Ground-state bootstrap of a double well coupled to two harmonic modes

On the whole of ℝ³, with ħ = 1, H = ½(p_x² + p_y² + p_z²) + V and
  V = (x² − 1)² − 0.1x + 0.5y² + x²y² + 0.25(z − x²/4)².
Bound the ground energy E₀ on both sides.

Bounds, including derived ones, are rounded outwards (lower ones down, upper ones up). Widths, growth factors and percentages come from the printed numbers, and keep two significant digits.

Expanded, V = 1.015625x⁴ + x²y² − 0.125x²z − 2x² + 0.5y² + 0.25z² − 0.1x + 1. The ground state is invariant under y → −y. The partial derivatives of V are
  V_x = 4.0625x³ + 2xy² − 0.25xz − 4x − 0.1
  V_y = 2x²y + y
  V_z = −0.125x² + 0.5z
Stationarity, ⟨[H, O]⟩ = 0, gives
  O = xp_x: ⟨p_x²⟩ = (325⟨x⁴⟩ + 160⟨x²y²⟩ − 20⟨x²z⟩ − 320⟨x²⟩ − 8⟨x⟩)/80
  O = yp_y: ⟨p_y²⟩ = 2⟨x²y²⟩ + ⟨y²⟩
  O = zp_z: ⟨p_z²⟩ = −0.125⟨x²z⟩ + 0.5⟨z²⟩
  O = p_x: (325⟨x³⟩ + 160⟨xy²⟩ − 20⟨xz⟩ − 320⟨x⟩ − 8)/80 = 0
  O = p_z: −0.125⟨x²⟩ + 0.5⟨z⟩ = 0
So E₀ = ⟨ε⟩, with ε = 3.046875x⁴ + 3x²y² − 0.3125x²z − 4x² + y² + 0.5z² − 0.15x + 1.

Every state has ⟨O†O⟩ ≥ 0, and the ground state also has ⟨O†[H, O]⟩ ≥ 0, as O cannot lower its energy. For O = ∂_x + W, with a polynomial W, these are ⟨P⟩ ≥ 0 and ⟨N⟩ ≥ 0, where
  P = xV_x + W² − W_x, N = ½V_xx − 2WV_x + 0.5|∇W|², and likewise in the other variables.

From below:
  O = ∂_x − 0.1 + 0.5x + 0.1x²: P₁ = 4.0725x⁴ + 2x²y² + 0.1x³ − 0.25x²z − 3.77x² − 0.4x − 0.49
  O = ∂_y + y: P₂ = 2x²y² + 2y² − 1
  O = ∂_z + 0.7z − 0.2x²: P₃ = 0.04x⁴ − 0.405x²z + 0.99z² − 0.7
  ε − 0.5P₁ − 0.5P₂ − 0.5P₃ = 0.990625x⁴ + x²y² − 0.05x³ + 0.015x²z − 2.115x² + 0.005z² + 0.05x + 2.095
This equals 0.9 + x²y² + vᵀGv, where the positive pivots of G's Gaussian elimination show that it is a sum of squares:
  v = (z, x², x, 1), G = [0.005, 0.0075, 0, 0; 0.0075, 0.990625, −0.025, −1.06; 0, −0.025, 0.005, 0.025; 0, −1.06, 0.025, 1.195], pivots ≈ 0.0050, 0.98, 0.0044, 0.047
Hence E₀ ≥ 0.9.

From above:
  O = ∂_x + 3.3x: N₄ = −26.8125x⁴ − 13.2x²y² + 1.65x²z + 32.49375x² + y² + 0.66x − 0.125z + 3.445
  O = ∂_y + 1.8y: N₅ = −7.2x²y² + x² − 3.6y² + 2.12
  O = ∂_z + 0.7z: N₆ = 0.175x²z − 0.7z² + 0.495
  −ε − 0.114N₄ − 0.31N₅ − 0.72N₆ − 0.006V_x − 0.026V_z = 0.00975x⁴ + 0.7368x²y² − 0.024375x³ − 0.0016x²z − 0.012xy² − 0.0110375x² + 0.0015xz + 0.002y² + 0.004z² + 0.09876x + 0.00125z − 2.40573
This equals −2.5 + Σ vᵀGv:
  v = (z, x², x, 1), G = [0.004, −0.0008, 0.00075, 0.000625; −0.0008, 0.00975, −0.0121875, −0.02; 0.00075, −0.0121875, 0.0289625, 0.04938; 0.000625, −0.02, 0.04938, 0.09427], pivots ≈ 0.0040, 0.0096, 0.014, 0.0099
  v = (xy, y), G = [0.7368, −0.006; −0.006, 0.002], pivots ≈ 0.74, 0.0020
Hence E₀ ≤ 2.5.

Give weight 1 to x and y and weight 2 to z and each momentum. Both conditions, for all O up to a total weight, and stationarity, for products of two such O, form a semidefinite program in the moments. Its least and greatest ⟨H⟩ bound E₀, and its duals are checked exactly. The width between the bounds is relative to the zero-point energy, E₀ − min V ≈ 2.03.

constraints | free moments | lower | upper | width | seconds
⟨V⟩ with position moments only | 13 | −0.1007 | none | — | 0.05
weight 2, without ⟨O†[H, O]⟩ ≥ 0 | 11 | 0.97 | none | — | 0.07
weight 2 (10 operators) | 14 | 0.97 | 2.41 | 0.71 | 0.1
weight 3 (22 operators) | 39 | 1.906 | 2.14 | 0.12 | 0.3
weight 4 (49 operators) | 78 | 1.928578 | 1.9305 | 9.5×10⁻⁴ | 2
weight 5 (91 operators) | 163 | 1.92864523 | 1.92864674 | 7.4×10⁻⁷ | 23
weight 6 (168 operators) | 268 | 1.92864609 | 1.92864610 | 4.9×10⁻⁹ | 220

Trial states give E₀ ≤ 1.942 (Hartree product) and E₀ ≤ 1.9286481 (24 oscillator states a variable). The bootstrap's upper bound passes the first at weight 4.

With constraints left out at weight 4, each bound's distance from the opposite end of the best interval, [1.92864609, 1.92864610], grows by the factor in brackets:

restriction | lower | upper
momenta appear in no product | 1.894 (×510) | 2.31 (×210)
⟨O†O⟩ only to weight 3 | 1.9256 (×45) | 1.975 (×25)
no O of weight 4 acts on x | 1.908 (×300) | 2.13 (×110)
no O of weight 4 acts on y | 1.9269 (×26) | 1.973 (×24)
no O of weight 4 acts on z | 1.92843 (×3.2) | 1.969 (×22)

The same constraints bound other means. The further columns are uncertified.

mean of | certified at weight 4 | a loose optimum at weight 2, without ⟨O†[H, O]⟩ ≥ 0 | Hartree product state
x | [0.1000, 0.1038] | 0.010 | 0.099
z | [0.12489, 0.12529] | 0.26 | 0.12
x² | [0.4995, 0.5012] | 1.06 | 0.49
y² | [0.36853, 0.36901] | 0.50 | 0.35
z² | [0.72512, 0.72524] | 0.78 | 0.72
x²y² | [0.15989, 0.16047] | 0 within 10⁻⁴ | 0.17
y²z² | [0.26663, 0.26695] | not fixed | 0.26
xz | [0.01766, 0.01820] | 0.0060 | 0.012
x⁴ | [0.5760, 0.5785] | 1.12 | 0.56

The covariance of x² and y² is in [−0.0251, −0.0236], so they are anticorrelated. A Gaussian with variances 0.4, 0.37 and 0.71, centred at (0.06, 0, 0.1), gives E₀ ≤ 2.0188, above the best upper bound by 4.4% of the zero-point energy. The harmonic approximation min V + ½Σω, with min V ≈ −0.101 and ω ≈ 0.70, 1.75, 2.90, gives 2.574, which is provably too high.